A ground-state bootstrap for a spin-½ chain with XX, XZ and Z terms

Each site n ∈ ℤ has a spin ½, with Pauli matrices Xₙ, Yₙ, Zₙ, and

H = Σₙ [−XₙXₙ₊₁ − 1.5 XₙZₙ₊₁ + 0.5 Zₙ].

Without a trial state, bound ⟨Xₙ⟩ and the energy per site, e, in every translation-invariant ground state.

Bounds are rounded outwards (lower ones down, upper ones up). Widths and percentages come from the printed bounds.

A ground state is stationary and no local operator A can lower its energy, so ⟨[H, A]⟩ = 0 and ⟨A†[H, A]⟩ ≥ 0. Here

[H, Xₙ] = 2i(0.5Yₙ − 1.5Xₙ₋₁Yₙ),
[H, Yₙ] = 2i(−0.5Xₙ + 1.5Xₙ₋₁Xₙ − Xₙ₋₁Zₙ − ZₙXₙ₊₁ − 1.5ZₙZₙ₊₁),
[H, Zₙ] = 2i(Xₙ₋₁Yₙ + YₙXₙ₊₁ + 1.5YₙZₙ₊₁).

A semidefinite program over locally translation-invariant density matrices on three spins gives only ⟨Xₙ⟩ ≥ −1. Each line adds one equation, or the real part of one inequality, rescaled and with its strings translated to the origin. It was picked for its gain and brevity, from up to 12 violated ones tried at that step. Its value at the previous optimum and the program's new bound follow. Any last steps that gained almost nothing are left out.
- A = Y₁: ⟨X₁ − 3X₁X₂ + 2X₁Z₂ + 2Z₁X₂ + 3Z₁Z₂⟩ = 0 (was −4.00), and now ⟨Xₙ⟩ ≥ −0.824.
- A = Z₁Y₂: ⟨Z₁X₂ − 2X₁Y₂Y₃ + 2Z₁Z₂X₃ + 3Z₁Z₂Z₃⟩ = 0 (was −0.36), and now ⟨Xₙ⟩ ≥ −0.821.

Starting afresh from ⟨Xₙ⟩ ≤ 1:
- A = Y₁X₂: ⟨2Z₁ + X₁X₂ − Y₁Y₂ − 3X₁X₂X₃ + 2X₁Z₂X₃⟩ = 0 (was −2.00), and now ⟨Xₙ⟩ ≤ 0.920.
- A = Y₁: ⟨X₁ − 3X₁X₂ + 2X₁Z₂ + 2Z₁X₂ + 3Z₁Z₂⟩ = 0 (was 0.22), and now ⟨Xₙ⟩ ≤ 0.910.
- A = X₁Y₂: ⟨3X₁ − 2Z₁ − X₁X₂ + Y₁Y₂ − 3X₁Y₂Y₃ − 2X₁Z₂X₃ − 3X₁Z₂Z₃⟩ = 0 (was 0.11), and now ⟨Xₙ⟩ ≤ 0.907.

Starting afresh from e ≤ 1.564:
- A = Y₂ − iX₁X₂ + iX₁Z₂: ⟨X₁ − 4Z₁ + 11X₁X₂ + 20X₁Z₂ + 2Z₁X₂ + 3Z₁Z₂ − 4X₁X₃ − 6X₁Z₃⟩ ≥ 10 (was −23.43), and now e ≤ −0.286.
- A = Y₁Y₂ + 2Z₁X₂ − Z₁Z₂: ⟨3X₁ + 3Z₁ − 9X₁X₂ − 4X₁Z₂ − 2Z₁X₂ − 3Z₁Z₂ − 4X₁X₃ − 7X₁Z₃⟩ ≤ 0 (was 8.44), and now e ≤ −0.494.
- A = X₁ + 2Z₁ − 2iY₁X₂: ⟨2X₁ + 9Z₁ − 26X₁X₂ − 23X₁Z₂ + 4Z₁X₂ + 6Z₁Z₂ + 4X₁X₃⟩ ≤ −16 (was −4.30), and now e ≤ −0.654.

The state may be averaged over complex conjugation and over the Pauli strings that commute with H, which settles many equations. With the remaining ones that fit the window (for single strings A within it), and the inequalities of all A on k adjacent spins, the bounds are as follows. Widths are those of e, relative to the estimate |e| ≈ 1.6846 from the trial state below.

spins | k | equations | ⟨Xₙ⟩ | e | width / |e| | time
3 | 2 | 5 | −0.8171 to 0.906 | −1.687 to −1.153 | 32% | 0.1 s
4 | 3 | 22 | −0.817 to 0.904 | −1.686 to −1.224 | 27% | 0.8 s
5 | 3 | 92 | −0.81619 to 0.903 | −1.685 to −1.224 | 27% | 2 s
6 | 3 | 376 | −0.81619 to 0.902 | −1.685 to −1.224 | 27% | 45 s

A matrix-product state of bond dimension 8 has ⟨Xₙ⟩ = −0.81617 and proves e ≤ −1.6846. On five spins:

conditions | ⟨Xₙ⟩
equations only | −0.81619 to 0.904
equations, k = 1 | −0.81619 to 0.904
equations, k = 2 | −0.81619 to 0.904
equations, k = 3 | −0.81619 to 0.903
e ≤ −1.6846 only | −0.8178 to −0.8137
equations, k = 3, e ≤ −1.6846 | −0.81619 to −0.81564

The interval from commutators, of width 1.71919, is 419 times wider than the one from the trial energy, of width 0.0041. Without a trial state, the best bounds are −0.81619 ≤ ⟨Xₙ⟩ ≤ 0.902 and −1.685 ≤ e ≤ −1.224. They come from the first table's row for six spins. The programs' certificates are not printed.